Two equal rooms joined by three doors

The hard box 0 < x < 14, 0 < y < 12 has a thin hard wall at x = 7, open for 0 < y < 1, 3 < y < 4 and 5 < y < 11. Bound the lowest levels of the continuum −∇².

Bounds, including those on the lowest level's shift, are rounded outwards (lower ones down, upper ones up). Gaps and the shift come from the printed numbers.

Without the wall, the first levels are 85π²/7056 = 0.1189 and 193π²/7056 = 0.26996. With the doors shut, the first is 193π²/7056 = 0.26996. At energy E, the mode sin qy with q = mπ/12 has κ = √(q² − E), and with unit value at the wall and zero at both ends, its slope drops there by D = 2κ coth 7κ.

Weinstein's method lowers the levels by relaxing ψ = 0 on the wall to the single condition ∫gψ dy = 0. Take g = 1 on (1, 1.25), 1 on (1.25, 2.75), 5 on (2.75, 3), 6 on (4, 4.25), 4 on (4.25, 4.75), 12 on (4.75, 5), 7 on (11, 11.25) and 1 on (11.25, 12), so that G = ∫g sin qy dy = [cos(q) + 4 cos(11q/4) − 5 cos(3q) + 6 cos(4q) − 2 cos(17q/4) + 8 cos(19q/4) − 12 cos(5q) + 7 cos(11q) − 6 cos(45q/4) − cos(12q)]/q. At E = 0.176:

m | κ | D | G | G²/D ≤
1 | 0.327813i | −0.5796 | 8.182 | −115.5
2 | 0.3133 | 0.6424 | 6.054 | 57.1
3 | 0.6640 | 1.328 | 1.088 | 0.9
4 | 0.9595 | 1.919 | −6.224 | 20.2
5 | 1.240 | 2.480 | 0.471 | 0.1
6 | 1.5137 | 3.027 | 1.520 | 0.8
7 | 1.784 | 3.568 | 5.413 | 8.3
8 | 2.052 | 4.104 | −4.169 | 4.3
9 | 2.3185 | 4.637 | −2.887 | 1.8
10 | 2.584 | 5.168 | −3.407 | 2.3

The later terms add at most 17.6, for a total of at most −2.1. A negative total means that the constraint removes the one level below E, so λ₁ ≥ 0.176. From above, let ψ solve −∇²ψ = Eψ in each room. Across the doors it is piecewise linear, with 0 at the ends and 0 at 0.5, 1 at 3.5, 3 at 5.5, 6 at 8 and 2 at 10.5. Its transform is F = [−2 sin(3q) + 4 sin(7q/2) − 2 sin(4q) − 6 sin(5q) + 24/5 sin(11q/2) + 14/5 sin(8q) + 12/5 sin(21q/2) − 4 sin(11q)]/q². At E = 0.183:

m | κ | D | F | F²D ≤
1 | 0.338321i | −0.6932 | 18.946 | −248.8
2 | 0.3019 | 0.6217 | −13.671 | 116.2
3 | 0.6587 | 1.318 | −1.113 | 1.7
4 | 0.9558 | 1.912 | 5.487 | 57.6
5 | 1.237 | 2.474 | −1.538 | 5.9
6 | 1.5114 | 3.023 | −0.459 | 0.7
7 | 1.782 | 3.564 | −1.427 | 7.3
8 | 2.050 | 4.100 | 0.869 | 3.1
9 | 2.317 | 4.634 | 0.831 | 3.3
10 | 2.583 | 5.166 | 1.244 | 8.0

The later terms add at most 40.1, for a total of at most −4.9. This has the sign of ∫|∇ψ|² − Eψ², so λ₁ ≤ 0.183. With several functions of each kind the sums become matrices, whose negative eigenvalues count the levels. The first row below starts afresh, with a constant g on each piece of wall and a single hat function in each door, and later rows subdivide these, most finely near the wall's tips. Levels that the first row already fixes to within 0.05% are left out.

functions g, ψ | λ₁ | λ₃ | λ₅ | λ₁'s gap/shift | time
3, 3 | 0.173 to 0.195 | 0.400 to 0.420 | 0.602 to 0.631 | 24% | 0.1 s
13, 10 | 0.1768 to 0.1808 | 0.4050 to 0.4095 | 0.6060 to 0.6124 | 4.4% | 0.2 s
24, 23 | 0.17773 to 0.17854 | 0.4057 to 0.4067 | 0.6072 to 0.6085 | 0.88% | 0.2 s
51, 52 | 0.178007 to 0.178093 | 0.4060 to 0.4062 | 0.6076 to 0.6079 | 0.094% | 0.7 s

The shift of λ₁ from the shut room is 0.09186 to 0.09196, and the table divides by the first. This shift is also the splitting from the lowest odd state, since that ignores the doors.